Traces of powers of H for five Pauli strings on three qubits

Each site has a spin ½ with Pauli matrices X, Y, Z, and a string is a product of these. From symmetries and four moments of the spectrum, bound the lowest eigenvalue E₀ of
  (a) H = −X₃ + 2Z₃ − 2Y₃ − Z₁Z₂ − 2X₁X₃
  (b) H = X₃ − 3Z₃ + 3Y₃ + 3Z₁Z₂ + X₁X₃

Bounds are rounded outwards (lower ones down, upper ones up). Percentages come from the rounded numbers as printed.

(a) Let τ be the trace divided by 8, which picks out the constant term. Then τ(H) = 0 and τ(H²) = 1 + 4 + 4 + 1 + 4 = 14. The commuting pairs give
  2(−X₃)(−Z₁Z₂) = 2Z₁Z₂X₃
  2(−X₃)(−2X₁X₃) = 4X₁
  2(2Z₃)(−Z₁Z₂) = −4Z₁Z₂Z₃
  2(−2Y₃)(−Z₁Z₂) = 4Z₁Z₂Y₃
so H² = 14 + 2Z₁Z₂X₃ + 4X₁ − 4Z₁Z₂Z₃ + 4Z₁Z₂Y₃. Pairing equal strings, τ(H³) = 0 and τ(H⁴) = 14² + 2² + 4² + 4² + 4² = 248.

By Samuelson's inequality, a value taken by a fraction w of a list is within √(variance·(1/w − 1)) of its mean. With w = 1/8, E₀ ≥ −√(14·7) = −7√2 ≥ −9.8995. But Z₂ and X₁X₂ commute with H and anticommute with each other, so every level is at least double. Then w = 1/4 and E₀ ≥ −√42 ≥ −6.4808.

The same inequality holds for the spectrum of (H − 1)². For (H − a)², the mean is τ(H²) + a² and the variance is τ(H⁴) − τ(H²)² − 4aτ(H³) + 4a²τ(H²). Here the mean is 14 + 1 = 15 and the variance is 248 − 196 + 56 = 108. So (E₀ − 1)² ≤ 15 + √(108·3) = 33, and E₀ ≥ 1 − √33 ≥ −4.7446.

The best mixed state proportional to (H − b)² has as its energy the lower root of τ(H²)x² − τ(H³)x − τ(H²)². From 14x² − 196 = 0, E₀ ≤ −√14 ≤ −3.7416. To do better, take these blocks side by side (unnormalized, with Z = 1 on ↑):
  (2 − i)|↑↑⟩ + (2 − i)|↑↓⟩ + (2 − 3i)|↓↑⟩ + 7|↓↓⟩ on sites 1 and 3, with ⟨Z₁⟩ = −13/18, ⟨X₃⟩ = 19/36, ⟨Y₃⟩ = ⟨X₁X₃⟩ = 7/12, ⟨Z₃⟩ = −1/2
  |↓⟩ on site 2, with ⟨Z₂⟩ = −1
A term's mean is the product of its parts' means in the blocks. This gives ⟨H⟩ = −19/36 + 2·(−1/2) − 2·(7/12) − (−13/18)·(−1) − 2·(7/12) = −55/12 ≤ −4.5833.

Hence −4.7446 ≤ E₀ ≤ −4.5833, a gap of 3.5% of the trial energy's depth below the spectrum's mean (at 0). Numerically (uncertified) E₀ ≈ −4.6056, so the lower bound has 86% of the slack.

(b) Here τ(H²) = 1 + 9 + 9 + 9 + 1 = 29. The commuting pairs give
  2(X₃)(3Z₁Z₂) = 6Z₁Z₂X₃
  2(X₃)(X₁X₃) = 2X₁
  2(−3Z₃)(3Z₁Z₂) = −18Z₁Z₂Z₃
  2(3Y₃)(3Z₁Z₂) = 18Z₁Z₂Y₃
so H² = 29 + 6Z₁Z₂X₃ + 2X₁ − 18Z₁Z₂Z₃ + 18Z₁Z₂Y₃. Pairing equal strings, τ(H³) = 0 and τ(H⁴) = 29² + 6² + 2² + 18² + 18² = 1529.

With w = 1/8, E₀ ≥ −√(29·7) = −√203 ≥ −14.2479. Again every level is at least double. Then w = 1/4 and E₀ ≥ −√87 ≥ −9.3274.

The same inequality holds for the spectrum of (H − 7/2)². Here the mean is 29 + 49/4 = 165/4 and the variance is 1529 − 841 + 1421 = 2109. So (E₀ − 7/2)² ≤ 165/4 + √(2109·3) = 165/4 + 3√703, and E₀ ≥ −7.4906.

From 29x² − 841 = 0, E₀ ≤ −√29 ≤ −5.3851. To do better, take these blocks side by side:
  |↓↑⟩ on sites 1 and 2, with ⟨X₁⟩ = 0, ⟨Z₁Z₂⟩ = −1
  7|↑⟩ + (−1 − 3i)|↓⟩ on site 3, with ⟨X₃⟩ = −14/59, ⟨Y₃⟩ = −42/59, ⟨Z₃⟩ = 39/59
This gives ⟨H⟩ = −14/59 − 3·(39/59) + 3·(−42/59) + 3·(−1) = −434/59 ≤ −7.3559.

Hence −7.4906 ≤ E₀ ≤ −7.3559, a gap of 1.8% of the trial energy's depth below the spectrum's mean (at 0). Numerically E₀ ≈ −7.4317, so the upper bound has 56% of the slack.